A ring of 26 squares around 1/6 of a flux quantum

· · A · · · ·
· B C D E F ·
· G H ○ ○ I J
· K L ○ M N O
· P Q R S T U
V W X Y Z · ·

A flux f = 1/6 threads the hole ○, and the lettered unit squares are field-free, with Neumann walls. Bound the lowest eigenvalue λ₁ of the continuum magnetic Laplacian.

Bounds, including those on the difference between two levels, are rounded outwards (lower ones down, upper ones up). Gaps and that difference come from the printed bounds.

For an upper bound, let ψ have constant modulus, and let its phase change only across the strips from the hole to the outside: D and E of length 1; GH, IJ, KL and RY of length 2; MNO and MSZ of length 3. They cross at right angles in M, and add like resistors, to Σ1/length = 14/3, so λ₁ ≤ (π/3)²/(26×14/3) ≤ 0.00904.

From below, split ψ into its means on the squares and a remainder, which costs at least π². That gives 1/λ₁ ≤ 1/a + 1/π², where a is the lowest level of the squares' graph Laplacian, with the phase π/3 on QR and XY. Less 0.00482, that matrix has these Gaussian pivots:

square | neighbours | diagonal | pivot
A | C | 0.99518 | 0.995
B | C G | 1.99518 | 1.995
C | A B D H | 3.99518 | 2.489
D | C E | 1.99518 | 1.593
E | D F | 1.99518 | 1.368
F | E I | 1.99518 | 1.264
G | B H K | 2.99518 | 2.349
H | C G L | 2.99518 | 1.712
I | F J N | 2.99518 | 2.182
J | I O | 1.99518 | 1.537
K | G L P | 2.99518 | 2.389
L | H K Q | 2.99518 | 1.667
M | N S | 1.99518 | 1.995
N | I M O T | 3.99518 | 2.892
O | J N U | 2.99518 | 1.757
P | K Q W | 2.99518 | 2.389
Q | L P R X | 3.99518 | 2.646
R | Q S Y | 2.99518 | 2.617
S | M R T Z | 3.99518 | 2.992
T | N S U | 2.99518 | 2.022
U | O T | 1.99518 | 0.567
V | W | 0.99518 | 0.995
W | P V X | 2.99518 | 1.426
X | Q W Y | 2.99518 | 1.437
Y | R X Z | 2.99518 | 1.375
Z | S Y | 1.99518 | 4.1×10⁻⁵

All 26 are positive, so a > 0.00482 and λ₁ ≥ 0.00481. On Crouzeix–Raviart triangles of diameter h:

h | edges | Liu's bound | linear Ritz | gap/Ritz | time
1 | 173 | 0.00523 | 0.00642 | 19% | 30 ms
1/2 | 658 | 0.00554 | 0.00602 | 8.0% | 60 ms
1/4 | 2564 | 0.00567 | 0.00587 | 3.4% | 0.1 s
1/8 | 10120 | 0.005729 | 0.005805 | 1.3% | 0.4 s

Given Liu's bound on a higher level, Lehmann–Goerisch with quartic elements encloses two.

f | graph bound | given | λ₁ | λ₂ | strips' bound
1/10 | 0.00173 | λ₃ ≥ 0.259 | 0.002091 to 0.002092 | 0.1616 to 0.1617 | 3π²/9100 ≤ 0.00326
1/6 | 0.00481 | λ₃ ≥ 0.276 | 0.005766 to 0.005767 | 0.1453 to 0.1454 | π²/1092 ≤ 0.00904
1/5 | 0.00689 | λ₃ ≥ 0.285 | 0.008256 to 0.008258 | 0.1365 to 0.1366 | 3π²/2275 ≤ 0.0131
3/10 | 0.0149 | λ₃ ≥ 0.311 | 0.01804 to 0.01806 | 0.1105 to 0.1106 | 27π²/9100 ≤ 0.0293
2/5 | 0.0247 | λ₃ ≥ 0.33 | 0.02991 to 0.02992 | 0.08837 to 0.08839 | 12π²/2275 ≤ 0.0521
9/20 | 0.0287 | λ₃ ≥ 0.335 | 0.03495 to 0.03496 | 0.08068 to 0.08069 | 243π²/36400 ≤ 0.0659
1/2 | 0.0304 | λ₃ ≥ 0.337 | 0.03709 to 0.03710 | 0.07766 to 0.07767 | 3π²/364 ≤ 0.0814

At f = 1/2 they avoid crossing by 0.0405 to 0.0406, and the lower quartic state has these probabilities, in percent and uncertified:

  ·   · 2.2   ·   ·   ·   ·
  · 3.1 2.3 0.7 0.1 0.7   ·
  · 3.8 3.4   ○   ○ 2.0 2.5
  · 4.8 4.7   ○ 4.1 3.4 3.3
  · 5.6 5.5 5.4 4.8 4.2 3.8
6.5 6.2 5.9 5.7 5.3   ·   ·